A Delsarte–Yudin test of orthogonal simplices with 2, 3, 3 and 3 vertices as a ground state of 1/r² on S⁶

N = 11 classical particles lie on the unit sphere in ℝ⁷, and r is the chord between two. The energy E sums 1/r² over all 55 pairs, and E₀ is its minimum. The candidate is the vertices of regular simplices of 2, 3, 3 and 3 points, centred at 0 in mutually orthogonal subspaces.

Bounds are rounded outwards (lower ones down, upper ones up). Unlike other decimals, differences from a bound (also as percentages) use its printed value.

The simplices contain 1 pair with inner product −1 and 9 pairs with inner product −1/2, and the other 45 pairs are orthogonal.

With t = x·y = 1 − r²/2, a pair has f(t) = 1/(2 − 2t). The zonal polynomials of S⁶ are P₁ = t, P₂ = (7t² − 1)/6, P₃ = (3t³ − t)/2, P₄ = (33t⁴ − 18t² + 1)/16, … Decimals are calculated from unrounded values, and then rounded.
t | partners n (mean) | f | P₂ | P₃ | P₄
−1 | 2/11 | 1/4 | 1 | −1 | 1
−1/2 | 18/11 | 1/3 | 1/8 | 1/16 | −23/256
0 | 90/11 | 1/2 | −1/6 | 0 | 1/16
So E/N = ½ Σ n f = 103/44. The candidate's structure factors S_k = 1 + Σ n P_k are S₁ = 0, S₂ = 1/44, S₃ = 81/88, S₄ = 2177/1408, so it's a 1-design. Any configuration's S_k are sums of squares, and for h = Σ c_k P_k,
2E/N = 11c₀ − h(1) + Σ n (f − h) + Σ_(k≥1) c_k S_k.
A bound needs h ≤ f and c₁, c₂, … ≥ 0.

Interpolating f at its own −1, −1/2, −1/2, 0, 0 gives Newton coefficients 1/4, 1/6, 1/9, 1/9, 1/9, and h = 433/756 + (11/18) P₁ + (211/462) P₂ + (2/9) P₃ + (16/297) P₄. It proves E₀/N ≥ 2.1917, and misses the candidate by (c₂S₂ + c₃S₃ + c₄S₄)/2 ≈ 0.149.

In an ideal 2-design, the 10 partners would have Σt = −1, Σt² = 4/7. Radau quadrature puts them at −1 and the root of 21t + 1, with weights 0.55, 9.45. The divided differences of f at −1, −1/21, −1/21 are
order 0: 1/4, 21/44, 21/44
order 1: 21/88, 441/968
order 2: 441/1936
Newton's products expand as
t + 1 = 1 + P₁
(t + 1)(t + 1/21) = 4/21 + (22/21) P₁ + (6/7) P₂
So h = 515/968 + (21/44) P₁ + (189/968) P₂. The slack f − h = (441/1936)(t + 1)(t + 1/21)²/(1 − t) is nonnegative on [−1, 1). Hence E₀/N ≥ (11c₀ − h(1))/2 = (11 × 515/968 − 53/44)/2, and
2.3238 ≤ E₀/N ≤ 2.3410.

These bounds differ by 0.0172, which is 2.2% of the 0.784 saved over random positions. Of the slack, 74.6% comes from t = −1/2, 12.4% from t = 0 and 13.0% from S₂. The best of 100 numerical descents has the candidate's energy, to 0.01% of the gap, so its optimality is left open here.

Lower degrees give 2.272 (degree 1, contacts at −0.1).